Using the spin of an open shell in a 2-RDM bound: 7 electrons in 6 orbitals of H₂B···H···SH with H1 2.46 Å from B and 1.33 Å from S

The reacting complex H₂B···H···SH, with H1 2.46 Å from B and 1.33 Å from S, in a straight line. We keep 7 electrons in 6 atom-centred combinations of ROHF/6-31G* orbitals of the doublet, and freeze the other 18. They are 1 = sp(S→H6), 2 = s(H6), 3 = s(H1), 4 = sp(S→H1), 5 = sp(S), 6 = sp(B).

H = Σ h_pq E_pq + ½ Σ (pq|rs)(E_pq E_rs − δ_qr E_ps), where E_pq = a_p†a_q + b_p†b_q, and a and b annihilate up and down electrons. Our bounds are for this finite model, defined by these rounded integrals, with h_pq = h_qp, (pq|rs) = (qp|rs) = (rs|pq) and all others zero. Repulsion integrals under 4 were replaced by their mean field. All energies are in millihartree.
h11 = −2785, h22 = −2287, h33 = −2413, h44 = −2800, h55 = −2808, h66 = −1401, h12 = −367, h13 = −63, h14 = −157, h15 = −190, h16 = 7, h23 = 13, h24 = −66, h25 = −78, h26 = −7, h34 = −374, h35 = −59, h36 = −68, h45 = −209, h46 = 34, h56 = 9
(11|11) = 602, (11|22) = 430, (11|33) = 331, (11|44) = 497, (11|55) = 460, (11|66) = 156, (22|22) = 793, (22|33) = 256, (22|44) = 329, (22|55) = 290, (22|66) = 144, (33|33) = 813, (33|44) = 435, (33|55) = 291, (33|66) = 273, (44|44) = 602, (44|55) = 459, (44|66) = 176, (55|55) = 574, (55|66) = 144, (66|66) = 525
(12|12) = 16, (14|14) = 52, (15|15) = 56, (24|24) = 4, (25|25) = 9, (34|34) = 16, (35|35) = 9, (36|36) = 4, (45|45) = 55
(11|12) = 27, (11|14) = 31, (11|15) = 58, (11|23) = −6, (11|35) = 6, (11|36) = −4, (22|12) = 32, (22|14) = 30, (22|15) = 48, (22|23) = −7, (22|25) = −43, (22|45) = −9, (33|13) = −4, (33|14) = 30, (33|15) = −10, (33|23) = −7, (33|34) = 31, (33|35) = −45, (33|36) = −15, (33|45) = 48, (33|46) = −7, (44|14) = 31, (44|23) = −6, (44|25) = 6, (44|34) = 27, (44|35) = −4, (44|36) = −9, (44|45) = 58, (44|46) = −6, (55|12) = −15, (55|13) = 5, (55|14) = −29, (55|15) = −8, (55|23) = −4, (55|24) = 6, (55|25) = 20, (55|34) = −14, (55|35) = 20, (55|45) = −8, (66|14) = 7, (66|15) = −4, (66|35) = −14, (66|45) = 14, (66|46) = 7
(12|14) = 9, (12|15) = 14, (12|25) = −4, (12|45) = −7, (13|45) = −5, (14|15) = 7, (14|25) = −8, (14|34) = 9, (14|35) = −7, (14|45) = 6, (15|24) = −5, (15|25) = −14, (15|34) = −7, (15|35) = 6, (15|45) = −29, (25|45) = 6, (34|35) = −4, (34|45) = 14, (35|45) = −14

How cheaply can we narrow the window on the energy E of the lowest doublet, and how much comes from its spin alone? The variational 2-RDM (two-electron reduced density matrix) lower bound, or bootstrap, is a semidefinite program. Its unknowns are the one- and two-body moments (expectation values), and it minimizes ⟨H⟩ under conditions that the true state meets. The moments that it finds, the minimizer, need not be those of any state. They can be taken real, and averaged over spin rotations. For an open shell, averaging over rotations makes the program smaller but the bound weaker. We start with the sum rules ⟨N⟩ = 7, ⟨E_pq N⟩ = 7⟨E_pq⟩ and ⟨S²⟩ = ¾, and with ⟨O†O⟩ ≥ 0 for every O that removes two electrons (the P condition), adds two (Q) or moves one (G). Our plan from the start is to take the state with Sz = S in place of the average over rotations. In the first step we compare that with some cheap conditions, and then we set a target for the gap. At each later step we try further conditions, going on to larger ones, up to a limit, if none gains much. We shortlist them by their results, and from that list keep the cheapest that meets the target, or else the cheapest that gains at least nine tenths as much as the best.

For orbital 1, say, α1 = a1†a1, β1 = b1†b1, α1′ = 1 − α1, and S1 is its spin. A configuration lists the number of electrons in each orbital. The upper bound comes from a trial state, here the lowest doublet eigenvector, at −11749.866. Its main configurations, with their weights rounded down, are 111121 34.2%, 110221 14.0%, 201121 13.4%, 021121 9.7%, 112021 9.3%, 200221 5.0%. Numbers are computed in floating point unless they are called proved. Proved bounds are rounded outwards. Unproved energies and gains can be off by 1 in their last digit, as we round them so that they add up. Working uses the printed numbers, an expectation value given without working uses the unrounded moments, and a 0 may be a small number rounded.

Step 1. P, Q and G give −11752.235, which leaves a gap of 2.369. We show a few of the moments, rounded, in units of 10⁻⁴. We mostly pick ones that differ a lot from the trial state's, or that a test below depends on.
moment | meaning | trial state | minimizer
S1·S4 | spin correlation of sp(S→H6) and sp(S→H1) | 88 | 141
S2·S6 | spin correlation of s(H6) and sp(B) | −5 | 105
S3·S4 | spin correlation of s(H1) and sp(S→H1) | −4311 | −4327
S3·S6 | spin correlation of s(H1) and sp(B) | −171 | −353
S4·S6 | spin correlation of sp(S→H1) and sp(B) | 162 | 235
E63 | an electron from s(H1) to sp(B) | 1483 | 1581
E15² | a pair from sp(S) to sp(S→H6) | −246 | −306
Against the trial state, the minimizer changes the terms of H that move no electrons by −1.15. Among the others, it saves most on moving an electron from s(H1) to sp(B) (−1.78).

In this step we search separately for inequalities that involve the total spin, and reserve up to two numbered tests for them, even if other kinds of test promise more. To find the other numbered tests, we scan thousands of simple inequalities and equations at the minimizer, and pick a few that it breaks, favouring short ones with a large estimated gain.

(1) Let T = S1 + S2, the spin of sp(S→H6) and s(H6), and R = S − T. They must couple to spin ½, so T·S = ½(S² + T² − R²) is 0 if T² = 0, and otherwise has these ranges: T² = ¾, −¼ to ¾; T² = 2, −½ to 1. So T² − T·S ≥ 0.
⟨T·R⟩ = ⟨S1·S3 + S1·S4 + S1·S5 + S1·S6 + S2·S3 + S2·S4 + S2·S5 + S2·S6⟩ = −130 + 141 + 0 + (−11) + 112 + (−144) + (−8) + 105 = 65
With T·S = T² + T·R, ⟨T² − T·S⟩ = ⟨−T·R⟩ = −65, which is impossible. The trial state gives 37. Mixing in 65/102 ≈ 64% of the trial state would repair it, so alone it can close at most that much of the gap.

(2) X = α3 + α4 + α6 − 1 takes integer values, so X(X − 1) ≥ 0.
⟨½X(X − 1)⟩ = ⟨1 − α3 − α4 − α6 + α3α4 + α3α6 + α4α6⟩ = 10000 − 4669 − 5441 − 4924 + 138 + 2145 + 2734 = −17, which is impossible. The trial state gives 14.6.

Erdahl's T1 condition is ⟨O†O + OO†⟩ ≥ 0 for any sum O of products of three annihilators. The three-body terms cancel. T2 is like T1, but for products of a creator followed by two annihilators. Braces limit O to some orbitals. Three sets in braces give the orbitals for each of O's three factors. Doublet or quartet limits O to that spin.
A condition's cost is its number of Lagrange multipliers: one for an equation or inequality, and r(r + 1)/2 for each spin block with r rows, which makes 2034 for P, Q and G. Its least eigenvalue is that of its matrix at the current minimizer, in the moments' units, with a row for each distinct product of operators. Its gain is the rise in the bound when we add it and solve again.
Instead of averaging over rotations, we can take the member |ψ⟩ of the multiplet with Sz = S. Its up and down moments are then separate unknowns, the sum rules say that N↑ − 4, N↓ − 3 and S₊ = Σ a_p†b_p annihilate it, and each block has one change in Sz instead of one spin.
To search for good orbitals for a type of condition, we estimate the gains of many choices, solve with up to three of the most promising, and list the best. Other candidates may just take the orbitals of a numbered test. In all we solve with 14 conditions, and list 8.
condition | cost | least eigenvalue | gain
(1) alone | 1 | – | 0.050
(1) for every choice of orbitals | 15 | – | 0.050
(2) for every choice of orbitals | 20 | – | 0.038
quartet T1 | 210 | −31 | 0.536
T1 on {3,5}{3,4,6}{2,4,5,6} | 480 | −28 | 0.489
quartet T2 on {1,2,3,4,6} | 1275 | −69 | 0.763
T2 on {1,2,4,5,6}†{1,2}{2,3,4} | 1865 | −61 | 0.317
P, Q and G for Sz = S | 5772 | – | 1.051
Taking Sz = S gains most in this table, but we put a low cap on the others' cost. Adding all of T1 instead would gain 1.586 at a cost of 2695. As planned, we take Sz = S from now on, and the gap falls to 1.318. We set a target of 0.1.

Step 2.
moment | meaning | trial state | minimizer
α3 − β3 | spin density of s(H1) | −101 | −138
α4 − β4 | spin density of sp(S→H1) | 349 | 394
S1·S4 | spin correlation of sp(S→H6) and sp(S→H1) | 88 | 156
S3·S6 | spin correlation of s(H1) and sp(B) | −171 | −206
E63 | an electron from s(H1) to sp(B) | 1483 | 1503

The negative eigenvalues of the whole T1 matrix, over spin orbitals, add up to −206 in those units, with most weight on products of the orbitals 134 (8%), 124 (8%), 234 (7%) and 123 (7%). Those of T2 add up to −1084, led by 4†34 (3%), 1†12 (3%), 3†34 (3%) and 5†34 (3%).

(3) This tests the amplitude for moving an electron from sp(S→H6) to s(H1) with the T1 operators u = b3b4b6, v = b4b5b6 and w = b1b4b6, writing (u,v) for ⟨u†v + vu†⟩.
(u,u) = ⟨β3β4β6 + β3′β4′β6′⟩ = ⟨1 − β3 − β4 − β6 + β3β4 + β3β6 + β4β6⟩ = 5
(v,v) = ⟨β4β5β6 + β4′β5′β6′⟩ = ⟨β5′ − β4β5′ + β4β6 − β5′β6⟩ = 8
(w,w) = ⟨β1β4β6 + β1′β4′β6′⟩ = ⟨1 − β1 − β4 − β6 + β1β4 + β1β6 + β4β6⟩ = 2223
(u,v) = ⟨b3†b5 − b3†b5β4 − b3†b5β6⟩ = −4
(u,w) = ⟨−b3†b1 + b3†b1β4 + b3†b1β6⟩ = −116
(v,w) = ⟨b1†b5 − b1†b5β4 − b1†b5β6⟩ = 25
For O = 20u + 5v + w, (O,O) = 400(5) + 25(8) + 2223 + 200(−4) + 40(−116) + 10(25) = −767, which is impossible. The trial state gives 612.

T2′ extends T2 by letting each of its two squares add its own single annihilators, on any of the same orbitals, to O. We can ask that a few orbitals have a positive reduced density matrix, with only the electron numbers and spins that the other orbitals can complete. Its higher moments are new unknowns, shared with any other condition on those orbitals. Spin-resolved P, Q and G count only the part of O|ψ⟩ whose spin equals its Sz = M ≥ 0. With O′ = [S₊, O] and O″ = [S₊, O′], its squared norm is ⟨O†O⟩ − ⟨O′†O′⟩/(2M + 2) + ⟨O″†O″⟩/(2(2M + 2)(2M + 3)). The quadrupole sum rules say that all two-body operators of spin 2 have zero expectation in a doublet.
We solve with 13 conditions, and list 9.
condition | cost | least eigenvalue | gain
(3) with any coefficients | 6 | −1.9 | 0.014
quadrupole sum rules | 120 | – | 0.064
T2′ on {1,2} | 216 | 2.1 | 0.000
density matrix of {1,2,4} | 218 | – | 0.236
spin-resolved Q | 786 | −0.56 | 0.012
spin-resolved P | 786 | −0.28 | 0.002
T1 on {2,4}{1,2,4}{1,3,4,5} | 1048 | −6.7 | 0.156
T2 on {1,4}†{1,2}{1,2,3,4} | 1300 | −4.8 | 0.052
spin-resolved G | 3294 | −2.1 | 0.039
We keep the density matrix of {1,2,4}, and the gap falls to 1.082.

Step 3. The unit is now 10⁻⁵.
moment | meaning | trial state | minimizer
α3 − β3 | spin density of s(H1) | −1006 | −1452
α4 − β4 | spin density of sp(S→H1) | 3490 | 4029
S1·S4 | spin correlation of sp(S→H6) and sp(S→H1) | 880 | 1216
S3·S6 | spin correlation of s(H1) and sp(B) | −1711 | −2126
E63 | an electron from s(H1) to sp(B) | 14829 | 15106

The negative eigenvalues of T1 add up to −1796, led by 134 (7%), 125 (7%), 234 (7%) and 124 (6%). Those of T2 add up to −9391, led by 4†34 (3%), 5†34 (3%), 3†34 (3%) and 1†34 (2%).

(4) In a doublet, the spins of s(H1) and sp(S→H1) are correlated equally along every axis, since 3 S3z S4z − S3·S4 has spin 2, which can't couple ½ to ½.
⟨3 S3z S4z − S3·S4⟩ = ⟨½ α3α4 − ½ β3α4 − ½ α3β4 + a3†b4†b3a4 + ½ β3β4⟩ = ½(2405) − ½(31462) − ½(28759) + 28792 + ½(214) = −9, which is impossible.

We solve with 22 conditions, and list 12. From a long list like this one we also drop some at random, but never the best of all.
condition | cost | least eigenvalue | gain
quadrupole sum rules | 120 | – | 0.073
T2′ on {1,2} | 216 | 25 | 0.000
density matrix of {1,2,3} | 218 | – | 0.029
spin-resolved Q | 786 | −8.2 | 0.012
spin-resolved P | 786 | −4.4 | 0.004
T1 on {2,4}{1,2,4}{1,3,4,5} | 1048 | −62 | 0.086
T2′ on {1,2,3}†{1,3}{2,3} | 1422 | −14 | 0.003
T1 on {2,3}{1,2,3,4}{2,3,4,5} | 1496 | −67 | 0.163
T2′ on {1,2,3} | 1896 | −14 | 0.003
T1 on {1,2,3,4,5} | 2660 | −111 | 0.411
spin-resolved G | 3294 | −26 | 0.049
T2′ on {1,2,3,4}†{1,2,4}{1,2,4} | 3348 | −25 | 0.022
We keep T1 on {1,2,3,4,5}, and the gap falls to 0.671.

Step 4.
moment | meaning | trial state | minimizer
α3 − β3 | spin density of s(H1) | −1006 | −1301
α4 − β4 | spin density of sp(S→H1) | 3490 | 3840
S3·S6 | spin correlation of s(H1) and sp(B) | −1711 | −1979
S4·S6 | spin correlation of sp(S→H1) and sp(B) | 1621 | 1857
E63 | an electron from s(H1) to sp(B) | 14829 | 15033
Against the trial state, the minimizer changes the terms of H that move no electrons by −0.46. Among the others, it saves most on moving an electron from s(H1) to sp(B) (−0.38), then an electron from sp(S) to sp(S→H1) (−0.20).

The negative eigenvalues of T1 add up to −718, led by 334 (7%), 345 (6%), 125 (6%) and 346 (5%). Those of T2 add up to −4966, led by 4†34 (3%), 5†34 (3%), 3†34 (2%) and 1†12 (2%).

(5) In a doublet, the spins of s(H1) and sp(B) are correlated equally along every axis, since S3·S6 − 3 S3z S6z has spin 2, which can't couple ½ to ½.
⟨S3·S6 − 3 S3z S6z⟩ = ⟨−½ α3α6 + ½ β3α6 + ½ α3β6 − a3†b6†b3a6 − ½ β3β6⟩ = −½(43799) + ½(46223) + ½(247) − 1323 − ½(47) = −11, which is impossible.

We solve with 11 conditions, and list 9.
condition | cost | least eigenvalue | gain
quadrupole sum rules | 120 | – | 0.032
density matrix of {3,4,6} | 218 | – | 0.013
spin-resolved Q | 786 | −7.7 | 0.008
spin-resolved P | 786 | −4.3 | 0.003
T1 on {2,3}{1,2,3,4}{2,3,4,5} | 1496 | 0.32 | 0.000
T2′ on {3,4,6} | 1896 | −6.7 | 0.003
spin-resolved G | 3294 | −11 | 0.032
T2 on {1,4,5}†{2,3,5}{1,2,3,4} | 8412 | −12 | 0.011
all of T1 | 8610 | −54 | 0.328
The last addition has cut the gain of T1 on {2,3}{1,2,3,4}{2,3,4,5} from 0.163 to 0.000. We keep all of T1, and the gap falls to 0.343.

Step 5. The unit is now 10⁻⁴.
moment | meaning | trial state | minimizer
α3 − β3 | spin density of s(H1) | −101 | −123
α4 − β4 | spin density of sp(S→H1) | 349 | 374
S3·S6 | spin correlation of s(H1) and sp(B) | −171 | −190
S4·S6 | spin correlation of sp(S→H1) and sp(B) | 162 | 179
E45 | an electron from sp(S) to sp(S→H1) | 99 | 105

The negative eigenvalues of T2 add up to −182, led by 4†34 (4%), 1†12 (3%), 3†34 (3%) and 5†34 (3%).

We solve with 9 conditions, and list 7.
condition | cost | least eigenvalue | gain
quadrupole sum rules | 120 | – | 0.027
density matrix of {1,2,3} | 218 | – | 0.002
spin-resolved P | 786 | −0.17 | 0.002
spin-resolved Q | 786 | −0.37 | 0.004
spin-resolved G | 3294 | −0.97 | 0.019
T2′ on {2,3,4,5}†{1,4}{2,3,4} | 5970 | −2.4 | 0.126
T2 on {1,4,5}†{2,3,5}{1,2,3,4} | 8412 | −1.1 | 0.009
We keep T2′ on {2,3,4,5}†{1,4}{2,3,4}, and the gap falls to 0.217.

Step 6. The unit is now 10⁻⁵.
moment | meaning | trial state | minimizer
α3 − β3 | spin density of s(H1) | −1006 | −1169
α4 − β4 | spin density of sp(S→H1) | 3490 | 3671
S3·S6 | spin correlation of s(H1) and sp(B) | −1711 | −1854
S4·S6 | spin correlation of sp(S→H1) and sp(B) | 1621 | 1742
E63 | an electron from s(H1) to sp(B) | 14829 | 14912

The negative eigenvalues of T2 add up to −1246, led by 4†34 (4%), 1†12 (4%), 5†12 (3%) and 5†34 (3%).

We solve with 9 conditions, and list 8.
condition | cost | least eigenvalue | gain
quadrupole sum rules | 120 | – | 0.011
spin-resolved Q | 786 | −2.7 | 0.001
spin-resolved P | 786 | −0.33 | 0.000
T2′ on {1,2,3} | 1896 | 5.1 | 0.000
spin-resolved G | 3294 | −6.9 | 0.007
T2′ on {1,2,4,5}†{1,2,5}{1,2,4,5} | 9156 | −15 | 0.016
T2′ on {1,2,4,5} | 9912 | −18 | 0.025
T2′ on {1,2,4,5}†{1,2,3,4}{1,2,3,4,5} | 23102 | −29 | 0.125
We keep T2′ on {1,2,4,5}†{1,2,3,4}{1,2,3,4,5}, and the gap falls to 0.092.

That meets the target. All three spin-resolved conditions and the quadrupole sum rules, in place of our additions, would leave 1.197. Leaving out each addition in turn would lose 0.000, 0.000, 0.113, 0.000 and 0.125. So T2′ on {2,3,4,5}†{1,4}{2,3,4}, the costliest that the target can spare, could now be dropped, which would save 5970 and leave a gap of 0.092. For comparison, P, Q and G for Sz = S would leave 0.361 with all of T1 at a cost of 8610, or 0.003 with all of T2′ at a cost of 109632.

For the conditions that we kept, the Lagrange multipliers write H as a constant plus terms with nonnegative expectation values (a sum-of-squares certificate, too long to print). Rounding them and the trial state, checking in exact arithmetic and rounding the result outwards proves −11749.958 ≤ E ≤ −11749.865.
Evaluating the certificate in the trial state shows where the remaining gap is, rounded so as to add up: 0.002 in P, 0.004 in Q, 0.021 in G, 0.027 in all of T1 and 0.038 in T2′ on {1,2,4,5}†{1,2,3,4}{1,2,3,4,5}. The other conditions have under 0.001 each.